Can H₆⁵⁺ as a trigonal prism hold together at any size?

Nuclei 1–3 (charge 1) are at height z = 0.5a, 0.6a from the z axis, at azimuths 0°, 120° and 240°; nuclei 4–6 (charge 1) are at height z = −0.5a, 0.6a from the z axis, at azimuths 0°, 120° and 240°. They are held fixed. An electron in ℝ³, at distances r₁, …, r₆ from them, has H = −½Δ − 1/r₁ − … − 1/r₆ in atomic units. Does its ground energy E(a), plus the nuclear repulsion, ever fall below hydrogen's −0.5? If the charges are multiplied by t, below which t* does some size fall under the scaled atom's −0.5t²?

Bounds are rounded outwards (lower ones down, upper ones up), with coefficients of −1/a² rounded up and sizes after "up to" rounded down. The gap comes from the printed bounds.

The point group D₃h makes all 6 sites equivalent. The repulsion is u/a with u = 3/1 + 6/1.04 + 6/1.44, which with exact distances is between 12.9 and 13.0. So H₆⁵⁺ can be bound only where B = a(−0.5 − E) exceeds u.

Large a. For any vector field F, ‖∇ψ + Fψ‖² ≥ 0 shows that E is above the least value of W = potential + ½div F − ½F². Take F radial, of size Z(1 − r²/(0.5a)²), within 0.5a of each nucleus Z, and zero elsewhere. There the other charges Z′, at distances xa, attract by at most Φ/a + Gr/a², with Φ = Σ Z′/x and G = Σ Z′/(x(x − 0.5)). So W ≥ −Z²/2 − Φ/a − Gr/a² + (Z²r²/2 − 2Zr)/(0.5a)². Minimizing over r leaves −Z²/2 − Φ/a − (2 + 0.25G/Z)²/(0.5a²). Outside, W is harmonic, and it jumps up on leaving a sphere, so it is no lower. With exact distances and Φ and G rounded up, E is above this:
site 1: Φ = 1/1 + 2/1.04 + 2/1.44 ≈ 4.32 and G = 1/(1×0.5) + 2/(1.04×0.539) + 2/(1.44×0.942) ≈ 7.05, giving −0.5 − 4.32/a − 28.4/a².

Small a. E rises with a (Lieb–Simon) from the united atom's −18, so B ≤ u up to a = 12.9/17.5 ≥ 0.73. Birman–Schwinger floors carry that on. They keep 2 shells of Sturmians a site, and overstate the attraction by giving all later shells the next one's strength, 1/3:
E(0.73) ≥ −6.74 covers a ≤ 12.9/6.24, so up to 2.
E(2) ≥ −3.78 covers a ≤ 12.9/3.28, so up to 3.9.
From 3.9 on, the large-a formula gives B ≤ 11.7 ≤ 12.9. So no size of this H₆⁵⁺ is bound. With 1 shell the steps only get to 2.2. It takes 2 steps with 2 shells (30 ms) and 2 steps with 3 shells (20 ms).

Charges times t, at size a/t, have t² times the energy and t³ times the repulsion, so t* = sup B/u. (Below it the cluster beats one atom and bare nuclei, though it may still break up in other ways.) The floors below use 17 shells, or where starred Neumann bracketing with a sphere around each nucleus. Between rows E rises, and a²E lies above its chord, being a minimum of functions linear in a. That gives a ceiling on B throughout the stretch from the row before. The last column, from Gaussians, is uncertified.
a | E ≥ | B ≤ | B ≤, throughout | B ≈
0.5 | −8.420 | 3.96 | 4.21 | 3.96
1 | −5.346 | 4.85 | 4.85 | 4.85
1.5 | −3.944 | 5.17 | 5.17 | 5.17
2 | −3.138 | 5.28 | 5.28 | 5.27
2.5 | −2.614 | 5.29 | 5.30 | 5.28
3 | −2.246 | 5.24 | 5.29 | 5.23
4 | −1.765 | 5.06 | 5.24 | 5.05
5 | −1.470 | 4.85 | 5.06 | 4.83
6 | −1.279 | 4.68 | 4.85 | 4.64
8 | −1.067 | 4.54 | 4.69 | 4.41
10 | −0.9621 | 4.63 | 4.65 | 4.34
12 | −0.9025 | 4.83 | 4.83 | 4.32
15 | −0.8538 | 5.31 | 5.31 | 4.32
20 | −0.7843* | 5.69 | 5.74 | 4.31
Beyond 20, the large-a formula gives B ≤ 5.74. At a = 2.5 a Sturmian trial function has E ≤ −2.611, so B reaches 5.27. The ceiling 5.74 comes from 15 ≤ a ≤ 20, where B is really about 4.31, so most of the slack there is in the floors. So 5.27/13 ≤ t* ≤ 5.74/12.9, or t* is in [0.405, 0.445], a gap of 9.9% of the lower end.